Whole electrons as constraints: HSCO as the C–O bond stretches, (5e, 5o)

The model geometry is planar Cs, with these bond lengths in Å: C–O 1.17; C–S 1.78; S–H 1.35. Angles: O–C–S 129°, H–S–C 94°. Dihedral: O–C–S–H 180°. From there C–O is set to r = 1.17, 2.3, 2.9 and 3.7 Å, the pieces moving rigidly. At each point H is the Coulomb Hamiltonian of 5 electrons in the 5 active orbitals of a ²A′ CASSCF/cc-pVDZ solution, with 13 inner orbitals (10 a′, 3 a″) kept full. This finite model is defined by its integrals in double precision, and its lower bounds say nothing about the continuum.

The active orbitals are rotated to diagonalize their Löwdin population on one side of the bond, A (O), assigned to A if that exceeds ½, and made natural within each side. At 3.7 Å, A has orbitals 1 and 2 of these (Cs labels):
1 (a′): O 2p
2 (a′): O 2p
3 (a′): on C; C 2s 76%, C 2p 24%
4 (a′): C 2p
5 (a″): C 2pπ

E(r) is H's lowest doublet eigenvalue, in millihartree (mEh) from −510.829 hartree, and the stretching energy is E(3.7 Å) − E(1.17 Å). Do the density-matrix lower bounds share out fractions of an electron, and what does it buy to forbid that?

Energy bounds are rounded outwards (lower ones down, upper ones up). The gaps and percentages that follow come from the printed numbers, and are rounded up where marked ≤.

⟨H⟩ is linear in the one- and two-electron density matrices (the moments), so its minimum under conditions that every state obeys is a lower bound, here certified in interval arithmetic. The minimizing moments are called the optimum. With annihilators a, occupations n = a†a and their total N, ⟨B†B⟩ ≥ 0 for any linear combination B of monomials aa (D), a†a† (Q) or a†a (G). For aaa (T1) or a†aa (T2), the three-electron terms cancel in ⟨B†B + BB†⟩ ≥ 0. With S_z = S = 1/2, the sum rules are ⟨X(N↑ − 3)⟩ = ⟨X(N↓ − 2)⟩ = ⟨XS₊⟩ = 0 for X = 1 or a†a.

A count K, meaning a sum of occupations with integer coefficients, has integer eigenvalues, so ⟨(K − j)(K − j − 1)⟩ ≥ 0 for every whole j. This cut is linear in the moments. It says that if ⟨K⟩ has the fractional part f, then K's variance is at least f(1 − f), where G only asks for 0.

Full CI gives a numerically exact trial state Ψ, and a stretching energy of 178.386 mEh. Each lower bound below is followed by its gap to the trial energy, as a share of that. N_A counts the active electrons on A, and is listed by its mean and variance (rounded and uncertified).
r | E ≤ | N_A in Ψ | E ≥ by DQG | its N_A | E ≥ by DQG+T1+T2 | its N_A
1.17 Å | −0.275 | 2.877, 0.553 | −0.861 (0.33%) | 2.876, 0.552 | −0.276 (≤ 0.00057%) | 2.877, 0.553
2.3 Å | 175.545 | 2.053, 0.080 | 171.87 (2.1%) | 2.064, 0.078 | 175.532 (0.0073%) | 2.053, 0.080
2.9 Å | 177.594 | 2.006, 0.011 | 174.41 (1.8%) | 2.009, 0.011 | 177.592 (≤ 0.0012%) | 2.006, 0.011
3.7 Å | 178.111 | 2.000, 0.001 | 175.06 (1.7%) | 2.002, 0.001 | 178.110 (≤ 0.00057%) | 2.000, 0.001
At 3.7 Å neither optimum clearly breaks the cut for N_A, but other counts can still be too sharp.

At 3.7 Å, Ψ has the leading weights |11210⟩ 0.974, |11012⟩ 0.025, |21200⟩ 0.00048 (digits are occupations), and the mean occupations 1.00, 1.00, 1.95, 1.00, 0.05. The DQG optimum has 1.00, 1.00, 1.93, 1.00, 0.07. A search over coefficients 0 and ±1 now adds, at first one at a time, cuts that are violated by over 0.001 (n with no arrow counts both spins). Each line describes the optimum under the cuts above it, only the first few are shown, and a sum marked ≈ was taken before rounding. From DQG, each line's cut is the best of up to six tried, except an opening one for N_A.

From DQG, where E ≥ 175.06:
K = N_A = n₁ + n₂ has the mean 2.0022 and the variance 0.0008, below 0.0022×0.9978 = 0.0022 (in Ψ, 2.0004 and 0.0008). Imposing ⟨(K − 2)(K − 3)⟩ ≥ 0 gains next to nothing.
K = n₁ + n₃ + n₄ + n₅↓ − n₂ has the mean 2.9659 and the variance 0.0254, below 0.9659×0.0341 = 0.0329 (in Ψ, 2.9750 and 0.0244). Imposing ⟨(K − 2)(K − 3)⟩ ≥ 0 gains next to nothing.

At 2.3 Å, the orbitals are 1 [O 2p, a′], 2 [O 2p, a′], 3 [on C, a′], 4 [C 2p, a′] and 5 [C 2pπ, a″], with the first 2 on A. Ψ has the leading weights |11210⟩ 0.892, |21200⟩ 0.056, |11012⟩ 0.024, |01220⟩ 0.015, and the mean occupations 1.05, 1.00, 1.94, 0.96, 0.05. The DQG optimum has 1.06, 1.01, 1.91, 0.95, 0.07.

From DQG, where E ≥ 171.87:
K = n₂↑ + n₅↑ − n₄↓ − n₅↓ has the mean 0.3127 and the variance 0.2114, below 0.3127×0.6873 = 0.2149 (in Ψ, 0.2937 and 0.2086). Imposing ⟨K(K − 1)⟩ ≥ 0 gains next to nothing.
K = n₂ + n₅↓ has the mean 1.0415 and the variance 0.0377, below 0.0415×0.9585 = 0.0398 (in Ψ, 1.0280 and 0.0273). Imposing ⟨(K − 1)(K − 2)⟩ ≥ 0 gains next to nothing.

The lower bounds after up to 14 such cuts each (at most 12 a round), with the share of each gap that the cut for N_A alone closes, and that all of them close (– if the search found none violated by over 0.001 at the start, or there was no gap):
r | DQG and cuts | N_A alone | all cuts | DQG+T1+T2 and cuts | N_A alone | all cuts
1.17 Å | −0.861 (0.33%) | – | – | −0.276 (≤ 0.00057%) | – | –
2.3 Å | 171.88 (2.1%) | – | 0.3% | 175.532 (0.0073%) | – | –
2.9 Å | 174.42 (1.8%) | – | 0.3% | 177.592 (≤ 0.0012%) | – | –
3.7 Å | 175.06 (1.7%) | 0% (E ≥ 175.06) | 0% | 178.110 (≤ 0.00057%) | – | –

At 3.7 Å, DQG with cuts (5.4 s, the whole search included) is still looser than DQG+T1+T2 without (1.2 s). In this orbital space the stretching energy is at least 175.06 − (−0.275) = 175.335 mEh by DQG, and at least 178.110 − (−0.275) = 178.385 by DQG+T1+T2.